A lower bound worked in full for H₂NAsH with its H1–N–As–H3 dihedral at 60°, (3e, 3o)

The model geometry is C1, with these bond lengths in Å: As–N 1.83; N–H1 1.01; N–H2 1.01; As–H3 1.53. Angles: H1–N–As 121°, H2–N–As 118°, H3–As–N 93°. Dihedrals: H1–N–As–H3 21°, H2–N–As–H3 169°. From there the two halves turn rigidly about As–N, until the dihedral H1–N–As–H3 is 60°. H is the Coulomb Hamiltonian of 3 electrons in the 3 natural orbitals of a doublet CASSCF/cc-pVDZ solution, with 20 inner orbitals kept full.

Orbitals (main atomic weights):
1: σ(As–N); N 2p 53%, As 4p 33%
2: As 4p
3: σ*(As–N); As 4p 50%, N 2p 20%, non-valence 13%

With E_pq = Σ_σ a†_pσ a_qσ, and leaving out the constant energy of the nuclei and inner orbitals, H = Σ h_pq E_pq + ½ Σ (pq|rs)(E_pq E_rs − δ_qr E_ps). The integrals below, rounded to whole millihartrees (mEh), define this finite model, whose lower bounds say nothing about the continuum. Those not related to them by permutation symmetry are zero.
h₁₁ = −1510, h₂₂ = −929, h₃₃ = −767, h₁₂ = 15, h₁₃ = −123, h₂₃ = 31
(11|11) = 599, (22|22) = 374, (33|33) = 580, (11|22) = 317, (11|33) = 570, (22|33) = 336
(12|12) = 12, (13|13) = 158, (23|23) = 18
(11|12) = −21, (11|13) = 145, (11|23) = −27, (12|13) = −23, (12|22) = 8, (12|23) = −5, (12|33) = −19, (13|22) = −26, (13|23) = −14, (13|33) = 137, (22|23) = 1, (23|33) = −23

Enclose its lowest doublet energy E by a trial state and a certificate short enough to check.

Energy bounds are rounded outwards (lower ones down, upper ones up), and floors on eigenvalues and the certificate's constant are rounded down. Gaps come from the printed energies.

The determinant Φ with occupations |210⟩ has E₀ = 2h₁₁ + h₂₂ + (11|11) + 2(11|22) − (12|12) = −2728. These orthogonal functions have its spin:
E₃₁²Φ/2, with coupling to Φ (13|13) = 158, lies −2h₁₁ + 2h₃₃ − (11|11) + (33|33) − 2(11|22) + 2(22|33) + (12|12) − (23|23) = 1499 above it
E₂₁E₃₁Φ, with coupling to Φ (12|13) = −23, lies −2h₁₁ + h₂₂ + h₃₃ − (11|11) + (22|22) − 2(11|22) + 2(22|33) + (12|12) − (23|23) = 1131 above it
On Φ and these, H − E₀ has the lower triangle [0; 158, 1499; −23, 9, 1131]. The coefficients 1, −0.1, 0.02 give E ≤ −2728 − 17.1136/1.0104 ≤ −2744.93. Full CI, which is numerically exact, gives E ≤ −2745.232, so the correlation energy E₀ − E is 17.232 mEh.

On 3 electrons, H is a sum over pairs of K = (h + h′)/2 + v, where h and h′ act on the pair's two electrons and v is their repulsion. A doublet has on average 1.5 singlet and 1.5 triplet pairs. Each costs at least K's lowest eigenvalue for its spin (the D condition). The normalized pair 11 has 2×(−1510)/2 + 599 = −911.0, and 12 has (−1510 − 929)/2 + 317 ± 12. Here are K's blocks, as rounded lower triangles, each with a floor on its eigenvalues that was proved by exact elimination.
Singlet 11, 12, 13, 22, 23, 33: [−911.0; −19.1, −890.5; 118.1, −34.5, −410.5; 12.0, 21.9, −7.1, −555.0; −32.5, −92.5, −25.5, 23.3, −494.0; 158.0, −19.8, 106.8, 18.0, −10.6, −187.0] ≥ −966.5
Triplet 12, 13, 23: [−914.5; 11.5, −726.5; 82.5, 2.5, −530.0] ≥ −932.1
So E ≥ −1.5×966.5 − 1.5×932.1 = −2847.9, a gap of 596% of the correlation energy.

Holes give the Q condition. The full shell has the Fock elements F₁₁ = −1510 + 599 + 2×317 − 12 + 2×570 − 158 = 693, F₂₂ = −929 + 374 + 2×317 − 12 + 2×336 − 18 = 721, F₃₃ = −767 + 580 + 2×570 − 158 + 2×336 − 18 = 1449, F₁₂ = −22, F₁₃ = 112 and F₂₃ = −22, and the energy tr(h + F) = −343. Its 3 holes have −F for h and the same repulsion, and form 1.5 singlet and 1.5 triplet pairs.
Singlet 11, 12, 13, 22, 23, 33: [−94.0; −14.1, −378.0; 125.9, −39.0, −343.0; 12.0, 26.9, −7.1, −347.0; −32.5, −87.0, −22.0, 17.0, −731.0; 158.0, −19.8, 114.6, 18.0, −17.0, −869.0] ≥ −915.6
Triplet 12, 13, 23: [−402.0; 7.0, −659.0; 77.0, 6.0, −767.0] ≥ −782.8
So E ≥ −343 − 1.5×915.6 − 1.5×782.8 = −2890.6, a gap of 844%.

Subtracting squares first does better. Let γ_pq = ⟨E_pq⟩ and Γ_pq,rs = Σ_στ ⟨a†_pσ a†_qτ a_sτ a_rσ⟩ = Γ_qp,sr = Γ_rs,pq in a real state, so that ⟨H⟩ = Σ h_pq γ_pq + ½ Σ (pr|qs) Γ_pq,rs. ‖B‖² is ⟨B†B⟩ summed over any spin components, P†_pq = a†_p↑a†_q↓ + a†_q↑a†_p↓ (one term if p = q), and σ_pq = a†_p σ a_q with Pauli's matrices.
s₁ = ‖P†₁₁ + 0.88P†₁₃ − 0.15P†₁₂ + 0.11P†₃₃‖² = 2.6059 − 1.7969γ₁₁ − 0.0225γ₂₂ − 0.7865γ₃₃ + 0.3γ₁₂ − 1.9536γ₁₃ + 0.264γ₂₃ + 0.5Γ₁₁,₁₁ + 0.0225Γ₁₂,₁₂ + 0.0225Γ₁₂,₂₁ + 0.7744Γ₁₃,₁₃ + 0.7744Γ₁₃,₃₁ + 0.00605Γ₃₃,₃₃ − 0.3Γ₁₁,₁₂ + 1.76Γ₁₁,₁₃ + 0.11Γ₁₁,₃₃ − 0.264Γ₁₂,₁₃ − 0.264Γ₁₂,₃₁ − 0.033Γ₁₂,₃₃ + 0.1936Γ₁₃,₃₃
s₂ = ‖σ₁₁ − 0.02σ₂₁‖² = 3.0012γ₁₁ − 3Γ₁₁,₁₁ − 0.0008Γ₁₂,₁₂ − 0.0004Γ₁₂,₂₁ + 0.12Γ₁₁,₁₂
s₃ = ‖σ₁₃ − 0.1σ₃₁ + 0.03σ₂₁ + 0.03σ₂₂‖² = 0.0327γ₁₁ + 0.0027γ₂₂ + 3γ₃₃ + 0.0054γ₁₂ − 0.0018Γ₁₂,₁₂ − 0.0009Γ₁₂,₂₁ − 2.02Γ₁₃,₁₃ − 1.01Γ₁₃,₃₁ − 0.0027Γ₂₂,₂₂ − 0.18Γ₁₁,₂₃ + 0.6Γ₁₁,₃₃ + 0.012Γ₁₂,₁₃ − 0.0054Γ₁₂,₂₂ − 0.108Γ₁₂,₂₃ + 0.006Γ₁₂,₃₁ − 0.054Γ₁₂,₃₂
s₄ = ‖P†₁₁ + 0.1P†₃₃ − 0.03P†₂₃ + 0.02P†₂₂‖² = 1.0122 − γ₁₁ − 0.0013γ₂₂ − 0.0109γ₃₃ + 0.0072γ₂₃ + 0.5Γ₁₁,₁₁ + 0.0002Γ₂₂,₂₂ + 0.0009Γ₂₃,₂₃ + 0.0009Γ₂₃,₃₂ + 0.005Γ₃₃,₃₃ + 0.02Γ₁₁,₂₂ − 0.06Γ₁₁,₂₃ + 0.1Γ₁₁,₃₃ − 0.0012Γ₂₂,₂₃ + 0.002Γ₂₂,₃₃ − 0.006Γ₂₃,₃₃
s₅ = ‖P†₁₃ − 0.82P†₁₁ + 0.3P†₁₂ − 0.1P†₃₃‖² = 2.8624 − 1.7624γ₁₁ − 0.09γ₂₂ − 1.01γ₃₃ + 0.492γ₁₂ + 1.84γ₁₃ − 0.6γ₂₃ + 0.3362Γ₁₁,₁₁ + 0.09Γ₁₂,₁₂ + 0.09Γ₁₂,₂₁ + Γ₁₃,₁₃ + Γ₁₃,₃₁ + 0.005Γ₃₃,₃₃ − 0.492Γ₁₁,₁₂ − 1.64Γ₁₁,₁₃ + 0.082Γ₁₁,₃₃ + 0.6Γ₁₂,₁₃ + 0.6Γ₁₂,₃₁ − 0.06Γ₁₂,₃₃ − 0.2Γ₁₃,₃₃

In ⟨H⟩ − 186.9s₁ − 55.8s₂ − 103s₃ − 434.5s₄ − 13s₅, these coefficients change:
constant: −2.6059×186.9 − 1.0122×434.5 − 2.8624×13 ≥ −964.06
γ₁₁: −1510 + 1.7969×186.9 − 3.0012×55.8 − 0.0327×103 + 434.5 + 1.7624×13 ≈ −887.58
γ₂₂: −929 + 0.0225×186.9 − 0.0027×103 + 0.0013×434.5 + 0.09×13 ≈ −923.34
γ₃₃: −767 + 0.7865×186.9 − 3×103 + 0.0109×434.5 + 1.01×13 ≈ −911.14
γ₁₂: 30 − 0.3×186.9 − 0.0054×103 − 0.492×13 ≈ −33.02
γ₁₃: −246 + 1.9536×186.9 − 1.84×13 ≈ 95.21
γ₂₃: 62 − 0.264×186.9 − 0.0072×434.5 + 0.6×13 = 17.33
Γ₁₁,₁₁: 299.5 − 0.5×186.9 + 3×55.8 − 0.5×434.5 − 0.3362×13 ≈ 151.83
Γ₁₂,₁₂: 317 − 0.0225×186.9 + 0.0008×55.8 + 0.0018×103 − 0.09×13 ≈ 311.85
Γ₁₂,₂₁: 12 − 0.0225×186.9 + 0.0004×55.8 + 0.0009×103 − 0.09×13 ≈ 6.74
Γ₁₃,₁₃: 570 − 0.7744×186.9 + 2.02×103 − 13 ≈ 620.32
Γ₁₃,₃₁: 158 − 0.7744×186.9 + 1.01×103 − 13 ≈ 104.29
Γ₂₂,₂₂: 187 + 0.0027×103 − 0.0002×434.5 ≈ 187.19
Γ₂₃,₂₃: 336 − 0.0009×434.5 ≈ 335.61
Γ₂₃,₃₂: 18 − 0.0009×434.5 ≈ 17.61
Γ₃₃,₃₃: 290 − 0.00605×186.9 − 0.005×434.5 − 0.005×13 ≈ 286.63
Γ₁₁,₁₂: −42 + 0.3×186.9 − 0.12×55.8 + 0.492×13 = 13.77
Γ₁₁,₁₃: 290 − 1.76×186.9 + 1.64×13 ≈ −17.62
Γ₁₁,₂₂: 12 − 0.02×434.5 = 3.31
Γ₁₁,₂₃: −46 + 0.18×103 + 0.06×434.5 = −1.39
Γ₁₁,₃₃: 158 − 0.11×186.9 − 0.6×103 − 0.1×434.5 − 0.082×13 ≈ 31.13
Γ₁₂,₁₃: −54 + 0.264×186.9 − 0.012×103 − 0.6×13 ≈ −13.69
Γ₁₂,₂₂: 16 + 0.0054×103 ≈ 16.56
Γ₁₂,₂₃: −10 + 0.108×103 ≈ 1.12
Γ₁₂,₃₁: −46 + 0.264×186.9 − 0.006×103 − 0.6×13 ≈ −5.08
Γ₁₂,₃₂: −52 + 0.054×103 ≈ −46.44
Γ₁₂,₃₃: −28 + 0.033×186.9 + 0.06×13 ≈ −21.05
Γ₁₃,₃₃: 274 − 0.1936×186.9 + 0.2×13 ≈ 240.42
Γ₂₂,₂₃: 2 + 0.0012×434.5 ≈ 2.52
Γ₂₂,₃₃: 18 − 0.002×434.5 ≈ 17.13
Γ₂₃,₃₃: −46 + 0.006×434.5 ≈ −43.39
Sharing each, unrounded, among its equal moments gives new integrals, and a new K.
Singlet 11, 12, 13, 22, 23, 33: [−583.92; −1.94, −586.87; 21.20, −5.05, −174.74; 3.31, 0.03, −7.07, −548.96; −0.98, 1.14, −41.26, 7.91, −564.02; 31.13, −14.89, 203.66, 17.13, −24.56, −337.87] ≥ −588.04
Triplet 12, 13, 23: [−600.35; 0.02, −383.33; −0.02, −13.26, −599.24] ≥ −600.36
So E ≥ −964.06 − 1.5×588.04 − 1.5×600.36 = −2746.66, a gap of 8.3%, and with the short trial state −2746.66 ≤ E ≤ −2744.93.

What each square buys, with the weights optimized afresh each time:
square | E ≥ with those up to it | E ≥ with all but it
s₁ | −2789.1 | −2840.5
s₂ | −2761.7 | −2767.1
s₃ | −2752.1 | −2751.1
s₄ | −2748.7 | −2752.1
s₅ | −2746.6 | −2748.7

A semidefinite program over all squares of aa, a†a† and a†a (DQG) certifies −2745.358 (a gap of 0.73%, in 0.01 s). Adding T1 and T2′, the sums of two squares of cubic operators whose three-electron terms cancel, gives −2745.233 (exact but for rounding).